A lower bound worked in full for BO₂ with O1–B–O2 at 120°, (3e, 3o)

The model geometry is linear, with these bond lengths in Å: each B–O 1.26. From there the angle O1–B–O2 is set to 120°. H is the Coulomb Hamiltonian of 3 electrons in the 3 natural orbitals of a ²A₂ CASSCF/def2-SVP solution, with 9 inner orbitals (5 a₁, 4 b₂) kept full.

Orbitals (C2v labels; main atomic weights):
1 (b₁): π(B–O); O 2p 65%, B 2p 34%
2 (a₂): nonbonding π; O 2p 100%
3 (b₁): π*(B–O); B 2p 65%, O 2p 33%

With E_pq = Σ_σ a†_pσ a_qσ, and leaving out the constant energy of the nuclei and inner orbitals, H = Σ h_pq E_pq + ½ Σ (pq|rs)(E_pq E_rs − δ_qr E_ps). The integrals below, rounded to whole millihartrees (mEh), define this finite model, whose lower bounds say nothing about the continuum. Those not related to them by permutation symmetry are zero.
h₁₁ = −1351, h₂₂ = −1275, h₃₃ = −839, h₁₃ = −76
(11|11) = 442, (22|22) = 525, (33|33) = 452, (11|22) = 460, (11|33) = 435, (22|33) = 440
(12|12) = 194, (13|13) = 92, (23|23) = 127
(11|13) = 36, (12|23) = 148, (13|22) = 100, (13|33) = 13

Enclose its lowest doublet energy E by a trial state and a certificate short enough to check.

Energy bounds are rounded outwards (lower ones down, upper ones up), and floors on eigenvalues and the certificate's constant are rounded down. Gaps come from the printed energies.

The determinant Φ with occupations |210⟩ has E₀ = 2h₁₁ + h₂₂ + (11|11) + 2(11|22) − (12|12) = −2809. These orthogonal functions have its spin:
E₂₁E₃₂Φ, with squared norm 2 and coupling to Φ −h₁₃ − (11|13) + 2(12|23) − (13|22) = 236
E₃₁²Φ/2, with coupling to Φ (13|13) = 92, lies −2h₁₁ + 2h₃₃ − (11|11) + (33|33) − 2(11|22) + 2(22|33) + (12|12) − (23|23) = 1061 above it
On Φ and these, H − E₀ has the lower triangle [0; 236, 1527; 92, −185, 1061]. The coefficients 1, −0.16, −0.11 give E ≤ −2809 − 50.3427/1.0633 ≤ −2856.34. Full CI, which is numerically exact, gives E ≤ −2866.208, so the correlation energy E₀ − E is 57.208 mEh.

On 3 electrons, H is a sum over pairs of K = (h + h′)/2 + v, where h and h′ act on the pair's two electrons and v is their repulsion. A doublet has on average 1.5 singlet and 1.5 triplet pairs. Each costs at least K's lowest eigenvalue for its spin (the D condition). The normalized pair 11 has 2×(−1351)/2 + 442 = −909.0, and 12 has (−1351 − 1275)/2 + 460 ± 194. Here are K's blocks, as rounded lower triangles, each with a floor on its eigenvalues that was proved by exact elimination.
Singlet 11, 13, 22, 33: [−909.0; −2.8, −568.0; 194.0, 209.3, −750.0; 92.0, −35.4, 127.0, −387.0] ≥ −1072.1
Singlet 12, 23: [−659.0; 210.0, −490.0] ≥ −800.9
Triplet 12, 23: [−1047.0; 86.0, −744.0] ≥ −1069.8
Triplet 13: −752.0
So E ≥ −1.5×1072.1 − 1.5×1069.8 ≥ −3212.9, a gap of 606% of the correlation energy.

Holes give the Q condition. The full shell has the Fock elements F₁₁ = −1351 + 442 + 2×460 − 194 + 2×435 − 92 = 595, F₂₂ = −1275 + 525 + 2×460 − 194 + 2×440 − 127 = 729, F₃₃ = −839 + 452 + 2×435 − 92 + 2×440 − 127 = 1144 and F₁₃ = 25, and the energy tr(h + F) = −997. Its 3 holes have −F for h and the same repulsion, and form 1.5 singlet and 1.5 triplet pairs.
Singlet 11, 13, 22, 33: [−153.0; 33.2, −342.5; 194.0, 209.3, −204.0; 92.0, 0.7, 127.0, −692.0] ≥ −733.4
Singlet 12, 23: [−8.0; 235.5, −369.5] ≥ −485.7
Triplet 12, 23: [−396.0; 60.5, −623.5] ≥ −638.6
Triplet 13: −526.5
So E ≥ −997 − 1.5×733.4 − 1.5×638.6 = −3055.0, a gap of 330%.

Subtracting squares first does better. Let γ_pq = ⟨E_pq⟩ and Γ_pq,rs = Σ_στ ⟨a†_pσ a†_qτ a_sτ a_rσ⟩ = Γ_qp,sr = Γ_rs,pq in a real state, so that ⟨H⟩ = Σ h_pq γ_pq + ½ Σ (pr|qs) Γ_pq,rs. ‖B‖² is ⟨B†B⟩ summed over any spin components, and P†_pq = a†_p↑a†_q↓ + a†_q↑a†_p↓ (one term if p = q).
s₁ = ‖E₂₃ + 0.86E₁₂ + 0.3E₂₁ + 0.26E₃₂‖² = 0.09γ₁₁ + 0.8072γ₂₂ + γ₃₃ + 0.6γ₁₃ + 0.8296Γ₁₂,₂₁ + 1.0676Γ₂₃,₃₂ + 0.516Γ₁₁,₂₂ + 1.0472Γ₁₂,₂₃ + 1.876Γ₁₃,₂₂ + 0.52Γ₂₂,₃₃
s₂ = ‖P†₁₁ + 0.41P†₂₂ + 0.15P†₃₃‖² = 1.1906 − γ₁₁ − 0.1681γ₂₂ − 0.0225γ₃₃ + 0.5Γ₁₁,₁₁ + 0.08405Γ₂₂,₂₂ + 0.01125Γ₃₃,₃₃ + 0.41Γ₁₁,₂₂ + 0.15Γ₁₁,₃₃ + 0.0615Γ₂₂,₃₃
s₃ = ‖P†₁₂ + 0.3P†₂₃‖² = 2.18 − γ₁₁ − 1.09γ₂₂ − 0.09γ₃₃ − 0.6γ₁₃ + Γ₁₂,₁₂ + Γ₁₂,₂₁ + 0.09Γ₂₃,₂₃ + 0.09Γ₂₃,₃₂ + 0.6Γ₁₂,₂₃ + 0.6Γ₁₂,₃₂
s₄ = ‖P†₂₂ − 0.4P†₁₁ − 0.06P†₃₃‖² = 1.1636 − 0.16γ₁₁ − γ₂₂ − 0.0036γ₃₃ + 0.08Γ₁₁,₁₁ + 0.5Γ₂₂,₂₂ + 0.0018Γ₃₃,₃₃ − 0.4Γ₁₁,₂₂ + 0.024Γ₁₁,₃₃ − 0.06Γ₂₂,₃₃
s₅ = ‖E₁₂ − 0.86E₂₃ + 0.3E₃₂ − 0.26E₂₁‖² = 0.0676γ₁₁ + 1.09γ₂₂ + 0.7396γ₃₃ + 0.4472γ₁₃ + 1.0676Γ₁₂,₂₁ + 0.8296Γ₂₃,₃₂ − 0.52Γ₁₁,₂₂ + 1.0472Γ₁₂,₂₃ − 1.876Γ₁₃,₂₂ − 0.516Γ₂₂,₃₃

In ⟨H⟩ − 144.8s₁ − 374.6s₂ − 155.1s₃ − 75s₄ − 21s₅, these coefficients change:
constant: −1.1906×374.6 − 2.18×155.1 − 1.1636×75 ≥ −871.39
γ₁₁: −1351 − 0.09×144.8 + 374.6 + 155.1 + 0.16×75 − 0.0676×21 ≈ −823.75
γ₂₂: −1275 − 0.8072×144.8 + 0.1681×374.6 + 1.09×155.1 + 75 − 1.09×21 ≈ −1107.74
γ₃₃: −839 − 144.8 + 0.0225×374.6 + 0.09×155.1 + 0.0036×75 − 0.7396×21 ≈ −976.67
γ₁₃: −152 − 0.6×144.8 + 0.6×155.1 − 0.4472×21 ≈ −155.21
Γ₁₁,₁₁: 221 − 0.5×374.6 − 0.08×75 = 27.7
Γ₁₂,₁₂: 460 − 155.1 = 304.9
Γ₁₂,₂₁: 194 − 0.8296×144.8 − 155.1 − 1.0676×21 ≈ −103.65
Γ₂₂,₂₂: 262.5 − 0.08405×374.6 − 0.5×75 ≈ 193.51
Γ₂₃,₂₃: 440 − 0.09×155.1 ≈ 426.04
Γ₂₃,₃₂: 127 − 1.0676×144.8 − 0.09×155.1 − 0.8296×21 ≈ −58.97
Γ₃₃,₃₃: 226 − 0.01125×374.6 − 0.0018×75 ≈ 221.65
Γ₁₁,₂₂: 194 − 0.516×144.8 − 0.41×374.6 + 0.4×75 + 0.52×21 ≈ 6.62
Γ₁₁,₃₃: 92 − 0.15×374.6 − 0.024×75 = 34.01
Γ₁₂,₂₃: 296 − 1.0472×144.8 − 0.6×155.1 − 1.0472×21 ≈ 29.31
Γ₁₂,₃₂: 200 − 0.6×155.1 = 106.94
Γ₁₃,₂₂: 296 − 1.876×144.8 + 1.876×21 ≈ 63.75
Γ₂₂,₃₃: 127 − 0.52×144.8 − 0.0615×374.6 + 0.06×75 + 0.516×21 ≈ 44
Sharing each, unrounded, among its equal moments gives new integrals, and a new K.
Singlet 11, 13, 22, 33: [−768.35; −3.96, −373.21; 6.62, 45.08, −720.71; 34.01, −36.49, 44.00, −533.37] ≥ −773.18
Singlet 12, 23: [−764.49; 29.32, −675.14] ≥ −773.26
Triplet 12, 23: [−557.20; −0.01, −557.20] ≥ −557.22
Triplet 13: at least −557.22
So E ≥ −871.39 − 1.5×773.26 − 1.5×557.22 = −2867.11, a gap of 1.6%, and with the short trial state −2867.11 ≤ E ≤ −2856.34.

What each square buys, with the weights optimized afresh each time:
square | E ≥ with those up to it | E ≥ with all but it
s₁ | −2973.8 | −2927.7
s₂ | −2919.2 | −2949.6
s₃ | −2877.3 | −2919.1
s₄ | −2867.6 | −2874.0
s₅ | −2867.0 | −2867.6

A semidefinite program over all squares of aa, a†a† and a†a (DQG) certifies −2866.987 (a gap of 1.4%, in 0.01 s). Adding T1 and T2′, the sums of two squares of cubic operators whose three-electron terms cancel, gives −2866.209 (exact but for rounding).